Boundary terms in a cluster bound for the Kondo lattice model on the two-leg ladder with flux π at n = 1

Spin-½ electrons move on an infinite one-dimensional lattice with sites A and B in each cell. Each site i also has a localized spin ½, labelled i′. Each cell's bonds, with the far end's cell offset in brackets, are of two types:
  α: A–A(1), with t = 1; B–B(1), with t = −1
  β (rungs): A–B, with t = 2
Each site has three bonds.

  H = −Σ_bonds t T_ij + Σ_sites J_K S_i·S_i′,

with T_ij = Σ_σ (c†_iσ c_jσ + h.c.) and S_i the spin at i. Here J_K = 1.5. There is n = 1 electron per site, and e is the ground-state energy per site.

Take the cluster A0 B0 A1, with sites numbered 1 to 3 in that order. Sites are named by position, so B1 is site B of cell 1. Which equalities between the means of equivalent operators raise its lower bound on e most, starting from equal weights?

Bounds are rounded outwards (lower ones down, upper ones up). Gaps and percentages come from the printed numbers.

Averaging a ground state over the lattice's symmetries keeps its energy and gives equivalent terms equal means. All sites are equivalent. Symmetries may change signs of c, so within a type a hopping on a bond of opposite t counts with a minus sign. So if a cluster operator h has the same total coefficient, for each type of term, as one cell of H, then 2e = ⟨h⟩, which is at least the lowest level λ of h over all sectors of particle number and Sᶻ. Particle–hole symmetry makes a chemical potential unnecessary. A cluster's means refer to the lowest state of h, or to a mixture if there are several. The cluster has the bonds α 13, β 12. Equal weights give
  h = −2(T_12 + T_13) + (S_1·S_1′ + S_2·S_2′ + S_3·S_3′),
and e ≥ −3.1464. The largest sector has 56 states. Some of the means that should agree are (uncertified)
  S_1·S_1′ −0.091, S_2·S_2′ −0.351, S_3·S_3′ −0.351.

Upper bounds come from trial states. Uncorrelated sites, filled at random so as to minimize just the on-site terms, have energy −1.125. A Fermi sea among frozen local spins (hardly any net spin) gives e ≤ −2.4611. Matrix-product states of bond dimension 16, 40 and 100 give e ≤ −2.5135, −2.5351 and −2.5358. A gap is the distance from a lower bound to −2.5358, relative to the energy −1.125 + 2.5358 = 1.4108 gained over the uncorrelated sites.

If operators F and G are equivalent in the lattice, a multiple of F − G may be added to h, and the best one forces ⟨F⟩ = ⟨G⟩. The sign changes can also make a mean vanish. Such operators are left out here, although forcing them to zero may gain more than any of these relations. We write q_i = n_i − 1, X_ij = Σ_σ (c†_iσ c_jσ + h.c.)(n_i,−σ − ½) and S_ij = ½ c†_i σ c_j + h.c. (σ being the Pauli matrices). For the five types of operator whose means disagree most, among simple ones on up to three orbitals, imposing just the most violated relation gives
  S_2′·S_23 + S_3′·S_23, with mean 0.858: e ≥ −2.9131;
  X_23 + X_32, with mean 0.464: e ≥ −3.0198;
  S_1·S_1′ − S_3·S_3′, with mean 0.260: e ≥ −3.0834;
  q_3² S_1·S_1′ − q_1² S_3·S_3′, with mean 0.171: e ≥ −3.0833;
  q_2² S_1·S_1′ − q_1² S_2·S_2′, with mean 0.171: e ≥ −3.0833.
Each step below makes such trials and keeps the best, reoptimizing all coefficients. An arrow is a translation, and ~ another symmetry.
step | F | G | their sites | ⟨F⟩, ⟨G⟩ before | both after | lower bound | its rise as a share of the starting gap
1 | S_2′·S_23 | −S_3′·S_23 | B0 A1 ~ A1 B0 | 0.429, −0.429 | 0.000 | −2.9131 | 38%
2 | S_1·S_2′ | S_1′·S_2 | A0 B0 ~ A0 B0 | 0.073, 0.041 | 0.074 | −2.9124 | 0.1%
3 | q_2² S_1·S_1′ | q_1² S_2·S_2′ | B0 A0 ~ A0 B0 | −0.018, −0.038 | −0.033 | −2.9121 | 0.05%
4 | S_1·S_1′ | S_3·S_3′ | A0 → A1 | −0.120, −0.142 | −0.123 | −2.9117 | 0.1%
5 | S_3·S_3′ | S_2·S_2′ | A1 ~ B0 | −0.123, −0.140 | −0.127 | −2.9104 | 0.2%
6 | S_1·S_3′ | S_1′·S_3 | A0 A1 ~ A0 A1 | 0.072, 0.066 | 0.071 | −2.9104 | 0%
7 | X_23 | −X_32 | B0 A1 ~ A1 B0 | 0.010, −0.011 | 0.00009 | −2.9104 | 0%

Steps 1, 2, 3, 6 and 7 bring in operators that h did not contain. Rounded to three decimals, the final certificate adds to h
  0.438(S_2′·S_23 + S_3′·S_23) + 0.058(S_1·S_2′ − S_1′·S_2) − 0.014(q_2² S_1·S_1′ − q_1² S_2·S_2′) + 0.5(S_1·S_1′ − S_3·S_3′) + 0.254(S_3·S_3′ − S_2·S_2′) + 0.062(S_1·S_3′ − S_1′·S_3) + 0.001(X_23 + X_32).
With 0, 1, 2, … electrons the lowest levels are about 0.00, −3.58, −5.820, −5.821, −5.820, −3.58, 0.00. The proved minimum gives e ≥ −5.8211/2 ≥ −2.9106. A separate certificate, not shown, has less rounded coefficients, and its own minimum over all particle numbers gives −2.9104.

Optimizing the weights of H's terms imposes 2 relations and gives −2.9270. Whole families (on any orbitals, primed or not) add to that:
family | more relations | lower bound | share of that gap closed
+ S_k·S_ij | 1 | −2.9109 | 4.1%
+ the families on up to two orbitals together | 6 | −2.9261 | 0.2%
+ the families on up to three orbitals together | 16 | −2.9103 | 4.3%
The single family's largest mismatch at the optimized weights is S_2′·S_23 0.202 against −S_3′·S_23 −0.202.
The families q_k² S_i·S_j, q_i², S_i·S_j and X_ij, with 15 relations in all, gain next to nothing alone and have no row. The last row took <0.1 s from a warm start, and the seven chosen relations reach 99.96% of its gain over their starting point.

The gap 0.3745 of the best bound splits among the terms of H by the difference of their uncertified means (each T as on the first bond of its type):
term | coefficient per site | mean in the bound | in the best trial state | part of the gap
S_i·S_i′ | 1.5 | −0.12620 | −0.16319 | −0.055
T_ij on α bonds | −1 | 1.36046 | 0.70166 | 0.659
T_ij on β bonds | −1 | 1.36048 | 1.58945 | −0.229

Result: −2.9103 ≤ e ≤ −2.5358, a gap of 27%. The lower bound comes from adding the families on up to three orbitals together, by a separate certificate that is not shown. The best mean-field energy found, −2.4611, is too high by 0.0747 to 0.4492.